A sum of squares for spinless fermions on a star with five arms

The c are fermion operators, and n = c†c. There are N particles. Enclose the lowest eigenvalue E₀ of
  (a) H = n₁n₂ + n₁n₃ + n₁n₄ + n₁n₅ + n₁n₆ − (2c†₁c₂ + 2c†₁c₃ + 2c†₁c₄ + 2c†₁c₅ + 2c†₁c₆ + h.c.); N = 2
  (b) H = 2n₁n₂ + 2n₁n₃ + 2n₁n₄ + 2n₁n₅ + 2n₁n₆ − (3c†₁c₂ + 3c†₁c₃ + 3c†₁c₄ + 3c†₁c₅ + 3c†₁c₆ + h.c.); N = 4

Bounds are rounded outwards (lower ones down, upper ones up). Unless stated otherwise, percentages come from the rounded numbers as printed.

(a) The aim is to write the energy as a constant plus squares A†A, whose means cannot be negative. H is unchanged by complex conjugation and the site permutations (2 3 4 5 6) and (2 3). Average the ground state over the group that these generate, and write ≃ between operators that then have equal means. Then H ≃ −20c†₁c₂ + 5n₁n₂. Take
  A₁ = 4c₁ − 2c₂ − c₃ − 2c₄ − 2c₅ − 2c₆ + 2n₃c₁
    A₁†A₁ = 16n₁ + 4n₂ + n₃ + 4n₄ + 4n₅ + 4n₆ + 20n₁n₃ − (8c†₁c₂ + 4c†₁c₃ + 8c†₁c₄ + 8c†₁c₅ + 8c†₁c₆ − 2c†₂c₃ − 4c†₂c₄ − 4c†₂c₅ − 4c†₂c₆ − 2c†₃c₄ − 2c†₃c₅ − 2c†₃c₆ − 4c†₄c₅ − 4c†₄c₆ − 4c†₅c₆ + 4n₃c†₁c₂ + 4n₃c†₁c₄ + 4n₃c†₁c₅ + 4n₃c†₁c₆ + h.c.) ≃ 16n₁ + 17n₂ − 72c†₁c₂ + 64c†₂c₃ + 20n₁n₂ − 32n₂c†₁c₃
  A₂ = 10c†₁ + 4c†₂ + 4c†₃ + 4c†₄ + 4c†₅ + 4c†₆ − 5n₃c†₁
    A₂†A₂ = 180 − 100n₁ − 16n₂ − 91n₃ − 16n₄ − 16n₅ − 16n₆ + 75n₁n₃ − (40c†₁c₂ + 20c†₁c₃ + 40c†₁c₄ + 40c†₁c₅ + 40c†₁c₆ + 16c†₂c₃ + 16c†₂c₄ + 16c†₂c₅ + 16c†₂c₆ + 16c†₃c₄ + 16c†₃c₅ + 16c†₃c₆ + 16c†₄c₅ + 16c†₄c₆ + 16c†₅c₆ − 20n₃c†₁c₂ − 20n₃c†₁c₄ − 20n₃c†₁c₅ − 20n₃c†₁c₆ + h.c.) ≃ 180 − 100n₁ − 155n₂ − 360c†₁c₂ − 320c†₂c₃ + 75n₁n₂ + 160n₂c†₁c₃
  (Σn − 2) ≃ −2 + n₁ + 5n₂, whose mean is 0
Let W = 5A₁†A₁ + A₂†A₂ + 14(Σn − 2), and compare it with the energy term by term:
operator | coefficient in W | in 36H
c†₁c₂ | 5·(−72) − 360 = −720 | −720
n₁n₂ | 5·20 + 75 = 175 | 180
n₁ | 5·16 − 100 + 14 = −6 | 0
n₂ | 5·17 − 155 + 14·5 = 0 | 0
c†₂c₃ | 5·64 − 320 = 0 | 0
n₂c†₁c₃ | 5·(−32) + 160 = 0 | 0
1 | 180 + 14·(−2) = 152 | 0
So 36H ≃ W − 152 + 6n₁ + 5n₁n₂. As ⟨W⟩ ≥ 0 and products of n's have means in [0, 1] and the other terms in [−½, ½], E₀ ≥ −38/9 ≥ −4.2223.

For an upper bound, fill the orthogonal orbitals (0, 3, 1, −2, −2, 0) and (2, 1, 1, 1, 1, 1). Then γᵢⱼ = ⟨c†ᵢcⱼ⟩ is the sum of vᵢvⱼ/|v|² over the orbitals v, so γ₁₁ = 4/9, γ₂₂ = 11/18, γ₃₃ = 1/6, γ₄₄ = γ₅₅ = 1/3, γ₆₆ = 1/9, γ₁₂ = γ₁₃ = γ₁₄ = γ₁₅ = γ₁₆ = 2/9. By Wick's theorem, ⟨nᵢnⱼ⟩ = γᵢᵢγⱼⱼ − γᵢⱼ², so ⟨n₁n₂⟩ = 2/9, ⟨n₁n₃⟩ = 2/81, ⟨n₁n₄⟩ = ⟨n₁n₅⟩ = 8/81, ⟨n₁n₆⟩ = 0. This gives −20·(2/9) = −40/9 from the hopping and 2/9 + 2/81 + 2·(8/81) = 4/9 from the interaction. So ⟨H⟩ = −4.

Hence −4.2223 ≤ E₀ ≤ −4, a gap of 5.0% of the energy that the trial state gains by hopping (4.444). Numerically (uncertified) E₀ ≈ −4.0000, so the lower bound has all of the slack. Of the unrounded lower bound's slack in the ground state, in shares rounded to add up, the squares in turn hold 19%, 42%, and the leftover terms 39%.

(b) Average as before. Then H ≃ −30c†₁c₂ + 10n₁n₂. Take
  A₁ = 9c₁ − 4c₂ − 4c₃ − 4c₄ − 4c₅ − 4c₆ + 6n₅c₁
    A₁†A₁ = 81n₁ + 16n₂ + 16n₃ + 16n₄ + 16n₅ + 16n₆ + 144n₁n₅ − (36c†₁c₂ + 36c†₁c₃ + 36c†₁c₄ + 36c†₁c₅ + 36c†₁c₆ − 16c†₂c₃ − 16c†₂c₄ − 16c†₂c₅ − 16c†₂c₆ − 16c†₃c₄ − 16c†₃c₅ − 16c†₃c₆ − 16c†₄c₅ − 16c†₄c₆ − 16c†₅c₆ + 24n₅c†₁c₂ + 24n₅c†₁c₃ + 24n₅c†₁c₄ + 24n₅c†₁c₆ + h.c.) ≃ 81n₁ + 80n₂ − 360c†₁c₂ + 320c†₂c₃ + 144n₁n₂ − 192n₂c†₁c₃
  A₂ = 5c†₁ + 2c†₂ + 2c†₃ + 2c†₄ + 2c†₅ + 2c†₆ − 3n₃c†₁
    A₂†A₂ = 45 − 25n₁ − 4n₂ − 25n₃ − 4n₄ − 4n₅ − 4n₆ + 21n₁n₃ − (10c†₁c₂ + 4c†₁c₃ + 10c†₁c₄ + 10c†₁c₅ + 10c†₁c₆ + 4c†₂c₃ + 4c†₂c₄ + 4c†₂c₅ + 4c†₂c₆ + 4c†₃c₄ + 4c†₃c₅ + 4c†₃c₆ + 4c†₄c₅ + 4c†₄c₆ + 4c†₅c₆ − 6n₃c†₁c₂ − 6n₃c†₁c₄ − 6n₃c†₁c₅ − 6n₃c†₁c₆ + h.c.) ≃ 45 − 25n₁ − 41n₂ − 88c†₁c₂ − 80c†₂c₃ + 21n₁n₂ + 48n₂c†₁c₃
  (Σn − 4) ≃ −4 + n₁ + 5n₂, whose mean is 0
Let W = A₁†A₁ + 4A₂†A₂ + 17(Σn − 4):
operator | in W | in 24H
c†₁c₂ | −360 + 4·(−88) = −712 | −720
n₁n₂ | 144 + 4·21 = 228 | 240
n₁ | 81 + 4·(−25) + 17 = −2 | 0
n₂ | 80 + 4·(−41) + 17·5 = 1 | 0
c†₂c₃ | 320 + 4·(−80) = 0 | 0
n₂c†₁c₃ | −192 + 4·48 = 0 | 0
1 | 4·45 + 17·(−4) = 112 | 0
So 24H ≃ W − 112 + 2n₁ − n₂ − 8c†₁c₂ + 12n₁n₂. Thus E₀ ≥ (−112 − 1 − 4)/24 = −39/8 = −4.875.

For an upper bound, take the state (unnormalized; a ket lists its sites' occupations, and its own creation operators stand in the order of those sites):
  3|111100⟩ − 2|111010⟩ − |111001⟩ + 2|110110⟩ + |110101⟩ − 2|101110⟩ − |101101⟩ − 6|011110⟩ − 4|011101⟩ + |011011⟩ − |010111⟩ + |001111⟩ on sites 1, 2, 3, 4, 5 and 6, with ⟨c†₁c₂⟩ = ⟨c†₁c₃⟩ = ⟨c†₁c₄⟩ = 16/79, ⟨c†₁c₅⟩ = 15/79, ⟨c†₁c₆⟩ = 18/79, ⟨n₁n₂⟩ = ⟨n₁n₃⟩ = ⟨n₁n₄⟩ = 19/79, ⟨n₁n₅⟩ = 12/79, ⟨n₁n₆⟩ = 3/79
This gives −18·(16/79) − 6·(15/79) − 6·(18/79) = −486/79 from the hopping and 6·(19/79) + 2·(12/79) + 2·(3/79) = 144/79 from the interaction. So ⟨H⟩ = −342/79 ≤ −4.3291.

Hence −4.875 ≤ E₀ ≤ −4.3291, a gap of 8.9% of the energy that the trial state gains by hopping (6.152). Numerically E₀ ≈ −4.3485, so the lower bound has 96% of the slack. The squares hold 24%, 34%, and the leftover terms 42%.